Smearing bounds for a quantum plasma of four species

Point charges Z fill space on a rigid background of charge density −3/(4πr_s³), with Coulomb forces, in Hartree units. We bound the ground-state energy per particle, ε, at r_s = 0.08, 0.2, 1.5 and 6.

Species | Fixed share | Z | Mass | Statistics
A | 0.2 | 1 | 1 | Fermi, one flavour
B | 0.5 | 3 | 3 | Fermi, two flavours
C | 0.2 | 4 | 4 | Fermi, four flavours
D | 0.1 | 5 | 5 | Bose

Bounds are rounded outwards (lower ones down, upper ones up) unless marked "about", and each species' trial energy is rounded up. Gaps come from the printed numbers.

Following Lieb and Narnhofer, smear each charge over a radius R, with a share Q(y) of it within yR. By Newton's theorem that lowers the repulsion, and with the self-energies Z²α/R added the electrostatic energy is positive. Here α = (1 + ∫₀¹Q²/y² dy)/2. The background costs ZβR²/(2r_s³) more, with β = ∫₀¹y² dQ. The best R = r_s∛(Zα/β) bounds the potential energy by −cZ^(5/3)/r_s, where c = (3/2)∛(α²β).

(a) The density ∝ (1 + 2y)(1 − y⁶) has Q = (30/47)y³ + (45/47)y⁴ − (10/47)y⁹ − (18/47)y¹⁰, so Q²/y² = (900/2209)y⁴ + (2700/2209)y⁵ + (2025/2209)y⁶ − (600/2209)y¹⁰ − (1980/2209)y¹¹ − (1620/2209)y¹² + (100/2209)y¹⁶ + (360/2209)y¹⁷ + (324/2209)y¹⁸. Then 2α = 1 + 180/2209 + 450/2209 + 2025/15463 − 600/24299 − 165/2209 − 1620/28717 + 100/37553 + 20/2209 + 324/41971 = 914053475/714220507, and β = 18/47 + 30/47 − 90/517 − 15/47 = 273/517. So ∛(α/β) = 1.066 and c ≤ 0.9004.

(b) The density ∝ y(1 + y²)(1 − y³) has Q = (63/41)y⁴ + (42/41)y⁶ − (36/41)y⁷ − (28/41)y⁹, so Q²/y² = (3969/1681)y⁶ + (5292/1681)y⁸ − (4536/1681)y⁹ + (1764/1681)y¹⁰ − (6552/1681)y¹¹ + (1296/1681)y¹² − (2352/1681)y¹³ + (2016/1681)y¹⁴ + (784/1681)y¹⁶. Then 2α = 1 + 567/1681 + 588/1681 − 2268/8405 + 1764/18491 − 546/1681 + 1296/21853 − 168/1681 + 672/8405 + 784/28577 = 25634574/20432555, and β = 42/41 + 63/82 − 28/41 − 252/451 = 497/902. So ∛(α/β) = 1.044 and c ≤ 0.9012.

(c) The density ∝ (1 + 5y²)(1 − y⁵) has Q = (8/17)y³ + (24/17)y⁵ − (3/17)y⁸ − (12/17)y¹⁰, so Q²/y² = (64/289)y⁴ + (384/289)y⁶ + (576/289)y⁸ − (48/289)y⁹ − (336/289)y¹¹ − (576/289)y¹³ + (9/289)y¹⁴ + (72/289)y¹⁶ + (144/289)y¹⁸. Then 2α = 1 + 64/1445 + 384/2023 + 64/289 − 24/1445 − 28/289 − 288/2023 + 3/1445 + 72/4913 + 144/5491 = 4059948/3267145, and β = 24/85 + 120/119 − 12/85 − 10/17 = 334/595. So ∛(α/β) = 1.034 and c ≤ 0.9010.

The uniform ball has α = β = 3/5 and c = 9/10, the best of these. Here ⟨Z^(5/3)⟩ = 0.2 + 0.5 × 6.2403 + 0.2 × 10.079 + 0.1 × 14.620 = 6.7980, which one radius for all would raise to ∛(⟨Z²⟩²⟨Z⟩) = ∛(10.4² × 3) = 6.8717. Ideal Fermi seas bound the kinetic energy by (0.2 × 0.28838 + 0.5 × 0.11155 + 0.2 × 0.028611)/r_s² = 0.11917/r_s². From above, fermions take the best of a Fermi sea, a polarized one and a polarized determinant of Gaussians on a bcc lattice while bosons take a Bogoliubov state or a bcc crystal of Gaussians. The species are either mixed but independent, or apart in neutral domains, and the table has each one's energy per particle.

r_s | 0.08 | 0.2 | 1.5 | 6
ε ≥, uniform balls of one radius | −58.69 | −27.95 | −4.071 | −1.028
ε ≥, (a) | −57.90 | −27.63 | −4.028 | −1.017
ε ≥, (b) | −57.96 | −27.66 | −4.032 | −1.018
ε ≥, (c) | −57.95 | −27.65 | −4.031 | −1.018
ε ≥, uniform balls with R ∝ ∛Z | −57.86 | −27.62 | −4.026 | −1.017
A mixed | 42.14 (sea) | 6.04 (sea) | −0.027 (sea) | −0.034 (crystal)
B mixed | −10.93 (sea) | −10.42 (crystal) | −2.379 (crystal) | −0.667 (crystal)
C mixed | −38.59 (crystal) | −20.41 (crystal) | −3.453 (crystal) | −0.916 (crystal)
D mixed | −63.03 (crystal) | −29.17 (crystal) | −4.471 (crystal) | −1.159 (crystal)
ε ≤, mixed | −11.05 | −11.00 | −2.332 | −0.639
A apart | 266.85 (sea) | 40.97 (sea) | 0.395 (sea) | −0.047 (sea)
B apart | −8.07 (sea) | −11.17 (crystal) | −2.909 (crystal) | −0.829 (crystal)
C apart | −46.72 (crystal) | −28.41 (crystal) | −5.201 (crystal) | −1.402 (crystal)
D apart | −97.57 (crystal) | −48.72 (crystal) | −7.914 (crystal) | −2.080 (crystal)
ε ≤, apart | 30.24 | −7.94 | −3.207 | −0.912
best gap/(0.9⟨Z^(5/3)⟩/r_s) | 61% | 54% | 20% | 10%

With each species in its own neutral domain, the kinetic bound becomes about 0.45315/r_s², so ε ≥ −5.68 at r_s = 0.08. That exceeds the upper bound, so there they don't separate in that way.